# Selected configuration interaction with a rigorous bound on everything left out: one C–H σ bond and one C–Se π bond of selenoformaldehyde with its C–H3 and C–H4 bonds stretched to 1.25 Å

Selenoformaldehyde (CH₂Se, SMILES C=[Se]), with its C–H3 and C–H4 bonds stretched from 1.08 to 1.25 Å. Bond lengths in Å: C–Se 1.74. We keep 4 electrons in 4 localized RHF/def2-SVP orbitals, and freeze the other 38. Filled in the mean field: 1 = σ(C–H3), 2 = π(C–Se). Empty: 3 = π*(C–Se), 4 = σ*(C–H3). The exchange integrals (pq|pq) listed below are rounded up, to keep the repulsion positive.

H = Σ h_pq E_pq + ½ Σ (pq|rs) (E_pq E_rs − δ_qr E_ps), where E_pq = a†_p↑ a_q↑ + a†_p↓ a_q↓. It is defined by these rounded integrals, in millihartree, with h_pq = h_qp and (pq|rs) = (qp|rs) = (rs|pq). Any others are zero.
h11 = −1929, h22 = −1379, h33 = −1304, h44 = −1225, h14 = −127, h23 = −233
(11|11) = 653, (11|22) = 312, (11|33) = 382, (11|44) = 602, (22|22) = 378, (22|33) = 381, (22|44) = 308, (33|33) = 432, (33|44) = 378, (44|44) = 606
(12|12) = 13, (13|13) = 27, (14|14) = 155, (23|23) = 116, (24|24) = 8, (34|34) = 20
(11|14) = 14, (11|23) = 120, (22|14) = 61, (22|23) = 12, (33|14) = 93, (33|23) = 68, (44|14) = −6, (44|23) = 115
(12|13) = 18, (12|24) = 8, (12|34) = 13, (13|24) = 12, (13|34) = 20, (14|23) = 43, (24|34) = 12

Proved bounds are rounded outwards, and the gaps between them come from the printed numbers. Means, estimates and other approximate numbers below are rounded one at a time, so a list of them can miss its exact total in the last digit, and one that shows as zero may just be small.

Let E be the lowest energy of 4 electrons with total spin 0. Diagonalizing H among a few configurations gives an upper bound, and second-order perturbation theory estimates what the others add. The aim is to turn that estimate into a lower bound, without using any matrix element between two of the others. Write n1 = E_11, T12 = E_12 + E_21 and so on.

## A cheap bound that depends only on the occupations

Let δn = n − (2, 2, 0, 0), and let X_pq be δn_p for p = q and T_pq for p < q. Let W = ½ Σ (pq|rs) X_pq X_rs, summed over p ≤ q and r ≤ s. Then H − W is a one-electron operator, which is h plus the mean field's Hartree potential, less its Hartree energy and the self-interaction ½ Σ (pr|rq) E_pq:
H − W = −4669 − 423 δn1 − 256.5 δn2 − 75.5 δn3 + 200.5 δn4 + 5 T14 − 24 T23
Completing the square on each T in W leaves a screened repulsion between the δn alone. Rounded, with its diagonal lowered until an exact Cholesky factorization shows that W − W′ is a sum of squares, it is
W′ = 260.5 δn1² + 176.5 δn2² + 179 δn3² + 237 δn4² + 312 δn1 δn2 + 327 δn1 δn3 + 472 δn1 δn4 + 346 δn2 δn3 + 316 δn2 δn4 + 334 δn3 δn4
Squaring a_p ± a_q and its adjoint shows that ±T_pq is at most n_p + n_q, at most 4 − n_p − n_q, and so at most 2. Bound each T in H − W by the first of these if the mean field puts fewer than two electrons in p and q, by the second if it puts more, and otherwise by 2. Then H ≥ M, where
M = −4727 − 423 δn1 − 256.5 δn2 − 75.5 δn3 + 200.5 δn4 + W′

From here on, write the occupations in a row, and measure energies from that of the mean-field determinant 2200, which is −4363. M is −364 there, so it is a poor bound by itself. But it is positive for most occupations, and only two of the 19 ways to occupy the orbitals with this spin have M ≤ 0:
2200: −364, 2110: −173.5

## Completing the square on the coupling

Let P project on some chosen occupations, with all their spin couplings, and Q on the rest. Take an energy L below the M of all the rest, and let D = Q (M − L) Q and C = Q H P. Then
H − L = (D + C)† D⁻¹ (D + C) + Q (H − M) Q + [P (H − L) P − C† D⁻¹ C].
The first two terms are nonnegative, so E ≥ L whenever the small matrix in brackets is. That matrix is second-order perturbation theory, with M in its denominators in place of the true energies. In each round below, the matrix in brackets was checked to be positive in exact arithmetic, and the upper bound, which is the lowest eigenvalue of PHP rounded up, was checked too. We stop if the two bounds differ by less than 1 millihartree plus 12% of the upper bound's size. Start with P as the occupations just listed.

## Round 1

P has two states. The upper bound is 0.0, and the highest L that works is −125.8. The lowest eigenvector x of the matrix in brackets has its main weights of about 0.97 on 2200 and 0.03 on 2110.
For the main occupations outside P, the table shows the length v of the part of Hx that has them, the mean energy H̄ of that part, and how much it lowers the energy of x in perturbation theory and in the bound. The table has up to ten of them, those for which its last column is largest.

| occupations | v | H̄ | M | v²/(H̄ − L) | v²/(M − L) |
| --- | --- | --- | --- | --- | --- |
| 2020 | 127.8 | 456 | 36 | 28.1 | 100.9 |
| 2002 | 10.7 | 1412 | 940 | 0.1 | 0.1 |
| 1201 | 13.5 | 805 | 285 | 0.2 | 0.4 |
| 1111 | 82.6 | 1088 | 478.5 | 5.6 | 11.3 |
| 1021 | 12.3 | 1263 | 691 | 0.1 | 0.2 |
| 0220 | 22.4 | 1099 | 781 | 0.4 | 0.6 |
| 0202 | 152.9 | 1355 | 985 | 15.8 | 21.0 |
| 0112 | 25.7 | 1677 | 1181.5 | 0.4 | 0.5 |

Summed over everything outside P, with unrounded values, the energy of x is lowered by about 50.6 in perturbation theory and by 135.0 in the bound.
In the table, the difference is largest for 2020, so move that into P.

## Round 2

P has three states. The upper bound is −28.7, and the highest L that works is −59.6. The lowest eigenvector x of the matrix in brackets has its main weights of about 0.95 on 2200 and 0.05 on 2020.

| occupations | v | H̄ | M | v²/(H̄ − L) | v²/(M − L) |
| --- | --- | --- | --- | --- | --- |
| 2002 | 4.3 | 1412 | 940 | 0.0 | 0.0 |
| 1201 | 5.6 | 805 | 285 | 0.0 | 0.1 |
| 1111 | 63.5 | 1045 | 478.5 | 3.7 | 7.5 |
| 1021 | 12.5 | 1263 | 691 | 0.1 | 0.2 |
| 0220 | 21.9 | 1099 | 781 | 0.4 | 0.6 |
| 0202 | 150.8 | 1355 | 985 | 16.1 | 21.8 |
| 0112 | 9.0 | 1677 | 1181.5 | 0.0 | 0.1 |
| 0022 | 34.7 | 1815 | 1397 | 0.6 | 0.8 |

Summed over everything outside P, with unrounded values, the energy of x is lowered by about 21.0 in perturbation theory and by 31.0 in the bound.
In the table, the difference is largest for 1111 and 0202, so move those into P.

## Round 3

P has six states. The upper bound is −48.0, and the highest L that works is −51.2. The lowest eigenvector x of the matrix in brackets has its main weights of about 0.92 on 2200 and 0.06 on 2020.

Summed over everything outside P, with unrounded values, the energy of x is lowered by about 2.3 in perturbation theory and by 3.2 in the bound.
The two bounds are now close, so stop here.

## Result

So −4414.2 ≤ E ≤ −4411.0 is proved for this Hamiltonian. The window is 3.2 millihartree wide, against the 48 by which the upper bound lies below the mean-field determinant. Diagonalizing in floating point gives E ≈ −4413.3, which isn't part of the proof.

# The same method for one C–H σ bond and one C–Se π bond of selenoformaldehyde with its C–H3 and C–H4 bonds stretched to 1.55 Å

Selenoformaldehyde (CH₂Se, SMILES C=[Se]), with its C–H3 and C–H4 bonds stretched from 1.08 to 1.55 Å. Bond lengths in Å: C–Se 1.74. We keep 4 electrons in 4 localized RHF/def2-SVP orbitals, and freeze the other 38. Filled in the mean field: 1 = σ(C–H3), 2 = π(C–Se). Empty: 3 = π*(C–Se), 4 = σ*(C–H3). The exchange integrals (pq|pq) listed below are rounded up, to keep the repulsion positive.

H = Σ h_pq E_pq + ½ Σ (pq|rs) (E_pq E_rs − δ_qr E_ps), where E_pq = a†_p↑ a_q↑ + a†_p↓ a_q↓. It is defined by these rounded integrals, in units of 5 millihartree, with h_pq = h_qp and (pq|rs) = (qp|rs) = (rs|pq). Any others are zero.
h11 = −341, h22 = −270, h33 = −253, h44 = −251, h14 = −28, h23 = −41
(11|11) = 113, (11|22) = 58, (11|33) = 72, (11|44) = 107, (22|22) = 76, (22|33) = 76, (22|44) = 58, (33|33) = 87, (33|44) = 72, (44|44) = 111
(12|12) = 3, (13|13) = 5, (14|14) = 32, (23|23) = 23, (24|24) = 2, (34|34) = 4
(11|14) = 3, (11|23) = 21, (22|14) = 13, (22|23) = 2, (33|14) = 20, (33|23) = 14, (44|14) = −1, (44|23) = 21
(12|13) = 3, (12|24) = 1, (12|34) = 2, (13|24) = 2, (13|34) = 4, (14|23) = 9, (24|34) = 2

Let E be the lowest energy of 4 electrons with total spin 0.

## A cheap bound that depends only on the occupations

Let δn = n − (2, 2, 0, 0), and let X_pq be δn_p for p = q and T_pq for p < q. Let W = ½ Σ (pq|rs) X_pq X_rs, summed over p ≤ q and r ≤ s. Then H − W is a one-electron operator, which is h plus the mean field's Hartree potential, less its Hartree energy and the self-interaction ½ Σ (pr|rq) E_pq:
H − W = −869 − 75.5 δn1 − 54 δn2 − 16.5 δn3 + 4.5 δn4 + 0.5 T14 − 5.5 T23
Completing the square on each T in W leaves a screened repulsion between the δn alone. Rounded, with its diagonal lowered until an exact Cholesky factorization shows that W − W′ is a sum of squares, it is
W′ = 46 δn1² + 35 δn2² + 35 δn3² + 44 δn4² + 58 δn1 δn2 + 62 δn1 δn3 + 86 δn1 δn4 + 69 δn2 δn3 + 60 δn2 δn4 + 64 δn3 δn4
Squaring a_p ± a_q and its adjoint shows that ±T_pq is at most n_p + n_q, at most 4 − n_p − n_q, and so at most 2. Bound each T in H − W by the first of these if the mean field puts fewer than two electrons in p and q, by the second if it puts more, and otherwise by 2. Then H ≥ M, where
M = −881 − 75.5 δn1 − 54 δn2 − 16.5 δn3 + 4.5 δn4 + W′

From here on, write the occupations in a row, and measure energies from that of the mean-field determinant 2200, which is −807. M is −74 there, so it is a poor bound by itself. But it is positive for most occupations, and only two of the 19 ways to occupy the orbitals with this spin have M ≤ 0:
2200: −74, 2110: −35.5

## Completing the square on the coupling

In each round below, the matrix in brackets was checked to be positive in exact arithmetic, and the upper bound, which is the lowest eigenvalue of PHP rounded up, was checked too. Start with P as the occupations just listed.

## Round 1

P has two states. The upper bound is 0.00, and the highest L that works is −29.28. The lowest eigenvector x of the matrix in brackets has its main weights of about 0.97 on 2200 and 0.03 on 2110.

| occupations | v | H̄ | M | v²/(H̄ − L) | v²/(M − L) |
| --- | --- | --- | --- | --- | --- |
| 2020 | 25.69 | 97.0 | 5 | 5.23 | 19.25 |
| 2002 | 2.48 | 211.0 | 119 | 0.03 | 0.04 |
| 1201 | 2.89 | 117.0 | 10 | 0.06 | 0.21 |
| 1111 | 17.62 | 177.9 | 48.5 | 1.50 | 3.99 |
| 1021 | 2.89 | 214.0 | 89 | 0.03 | 0.07 |
| 0220 | 4.15 | 182.0 | 120 | 0.08 | 0.12 |
| 0202 | 31.47 | 180.0 | 102 | 4.73 | 7.54 |
| 0112 | 5.78 | 246.0 | 140.5 | 0.12 | 0.20 |

Summed over everything outside P, with unrounded values, the energy of x is lowered by about 11.78 in perturbation theory and by 31.42 in the bound.
In the table, the difference is largest for 2020 and 0202, so move those into P.

## Round 2

P has four states. The upper bound is −10.47, and the highest L that works is −13.35. The lowest eigenvector x of the matrix in brackets has its main weights of about 0.92 on 2200, 0.04 on 2020 and 0.02 on 0202.

| occupations | v | H̄ | M | v²/(H̄ − L) | v²/(M − L) |
| --- | --- | --- | --- | --- | --- |
| 2002 | 0.86 | 211.0 | 119 | 0.00 | 0.01 |
| 1201 | 2.25 | 117.0 | 10 | 0.04 | 0.22 |
| 1111 | 11.34 | 165.0 | 48.5 | 0.72 | 2.08 |
| 1021 | 1.88 | 214.0 | 89 | 0.02 | 0.03 |
| 0220 | 3.19 | 182.0 | 120 | 0.05 | 0.08 |
| 0112 | 2.53 | 246.0 | 140.5 | 0.02 | 0.04 |
| 0022 | 10.27 | 277.0 | 181 | 0.36 | 0.54 |

Summed over everything outside P, with unrounded values, the energy of x is lowered by about 1.22 in perturbation theory and by 3.00 in the bound.
In the table, the difference is largest for 1111, so move that into P.

## Round 3

P has six states. The upper bound is −11.21, and the highest L that works is −12.33. The lowest eigenvector x of the matrix in brackets has its main weights of about 0.91 on 2200, 0.05 on 2020 and 0.03 on 0202.

Summed over everything outside P, with unrounded values, the energy of x is lowered by about 0.68 in perturbation theory and by 1.22 in the bound.
The two bounds are now close, so stop here.

## Result

So −819.33 ≤ E ≤ −818.21 is proved for this Hamiltonian. The window is 1.12 wide (about 5.6 millihartree), against the 11.21 by which the upper bound lies below the mean-field determinant. Diagonalizing in floating point gives E ≈ −818.84, which isn't part of the proof.